Two-electron density-matrix bounds for H₃NS⁺, (7e, 5o)

The model geometry is C3v, with these bond lengths in Å: N–S 1.80; each N–H 1.03. Angle: H1–N–H2 108°. H is the Coulomb Hamiltonian of 7 electrons in the 5 natural orbitals of a ²A″ CASSCF/cc-pVDZ solution, with 9 inner orbitals (7 a′, 2 a″) kept full. This finite model is defined by its integrals in double precision, and its lower bounds say nothing about the continuum.

Orbitals (Cs labels; main atomic weights):
1 (a′): S 3p
2 (a′): S 3s
3 (a′): σ(N–S); N 2p 52%, S 3p 36%
4 (a″): S 3p
5 (a′): σ*(N–S); S 3p 59%, N 2p 25%

The determinant Φ with occupations |22210⟩ and unpaired spins up lies at −453.4271 hartree. E is H's lowest doublet eigenvalue, in millihartree (mEh) from there, and −E will be called the correlation energy. How closely does each positivity condition bound E, and what does it forbid?

Energy bounds are rounded outwards (lower ones down, upper ones up). The gaps and percentages that follow come from the printed numbers, and are rounded up where marked ≤.

⟨H⟩ is linear in the one- and two-electron density matrices (the moments), so its minimum under conditions that every state obeys is a lower bound, here certified in interval arithmetic. The minimizing moments are called the optimum. With annihilators a, occupations n = a†a and their total N, ⟨B†B⟩ ≥ 0 for any linear combination B of monomials aa (D), a†a† (Q) or a†a (G). With S_z = S = 1/2, the sum rules are ⟨X(N↑ − 4)⟩ = ⟨X(N↓ − 3)⟩ = ⟨XS₊⟩ = 0 for X = 1 or a†a. They fix 6 ↑↑, 12 ↑↓ and 3 ↓↓ electron pairs, and 0, 2 and 1 hole pairs. The 273 distinct moments fill blocks of these sizes.
operators | A′ | A″
D, Q, ΔS_z = 0 | 17 | 8
D, Q, ΔS_z = ±1 | 6 | 4
G, ΔS_z = 0 | 34 | 16
G, ΔS_z = ±1 | 17 | 8

H couples Φ by V = 161 mEh to a function with occupations |22012⟩ that lies Δ = 1248 above it, so those two alone reach about Δ/2 − √(V² + Δ²/4) = −20. Full CI (16 ²A″ functions) gives a state Ψ with the leading weights |22210⟩ 0.9819, |22012⟩ 0.0155, |20212⟩ 0.0008, |21211⟩ 0.0008, |22111⟩ 0.0007, |02212⟩ 0.0003 and occupations 1.999, 1.998, 1.968, 1.000, 0.035. Ψ proves E ≤ −23.5643 and is numerically exact, so a lower bound's gap to that is its own slack.

In the ladder, Pauli caps each spin orbital at one electron. An eigenvalue is the least value of a condition's mean square over B with coefficients of norm 1, and the last column has those below −10⁻⁵ of the next two conditions, at each optimum.
conditions | E ≥ | gap | gap over −E | seconds | eigenvalues
D | −3014 | 2990.4357 | 12691% | 0.03 | Q −2.5, G −8.8
D+Pauli | −1386 | 1362.4357 | 5782% | 0.02 | Q −1.0, G −3.3
DQ | −25.504 | 1.9397 | 8.2% | 0.04 | G −0.016
DG | −29.65 | 6.0857 | 26% | 0.05 | Q −0.024
DQG | −23.5644 | 0.0001 | ≤ 0.00043% | 0.07 | –

D alone lets orbital 3 [σ(N–S)] hold 3.46 electrons, and Pauli closes 54% of the D gap.

The D+Pauli optimum violates Q, for example on orbitals 3 [σ(N–S)] and 4 [S 3p]. For B = a†₃↑a†₄↑, B†B = (1−n₃↑)(1−n₄↑) = 1 − n₃↑ − n₄↑ + n₃↑n₄↑ has the rounded mean 0.000 in Ψ, but −0.612 in that optimum. In all, Q closes 99.9% of the D+Pauli gap. Imposing this inequality alone gives E ≥ −1384, or 0.1% of the gain from Q. All of Q on these 2 orbitals gives E ≥ −1375, or 0.8% of that gain.

The DQ optimum violates G, for example on orbital 5 [σ*(N–S)]. For B = a†₅↑a₅↓, B†B = (1−n₅↑)n₅↓ = n₅↓ − n₅↑n₅↓ has the rounded mean 0.000 in Ψ, but −0.007 in that optimum. In all, G closes 99.99% of the DQ gap. Imposing this inequality alone gives E ≥ −24.477, or 53% of the gain from G.

The DG optimum violates Q, for example on orbitals 3 [σ(N–S)] and 5 [σ*(N–S)]. For B = a†₃↑a†₅↑, B†B = (1−n₃↑)(1−n₅↑) = 1 − n₃↑ − n₅↑ + n₃↑n₅↑ has the rounded mean 0.000 in Ψ, but −0.005 in that optimum. In all, Q closes 99.998% of the DG gap. Imposing this inequality alone gives E ≥ −28.55, or 18% of the gain from Q. All of Q on these 2 orbitals gives E ≥ −26.89, or 45% of that gain.

The optima's moments, here and above, are uncertified. In this selection, n with no arrow counts both spins.
rounded mean of | Ψ | DQG | DQ
n₁ | 1.999 | 1.999 | 1.973
n₂ | 1.998 | 1.998 | 1.995
n₃ | 1.968 | 1.968 | 1.967
n₄ | 1.000 | 1.000 | 1.030
n₅ | 0.035 | 0.035 | 0.035
a†₅↑a†₅↓a₃↓a₃↑ | −0.124 | −0.124 | −0.129
a†₅↑a†₅↓a₂↓a₂↑ | −0.029 | −0.029 | −0.039
a†₅↑a†₅↓a₁↓a₁↑ | −0.018 | −0.018 | −0.030

So −23.5644 ≤ E ≤ −23.5643.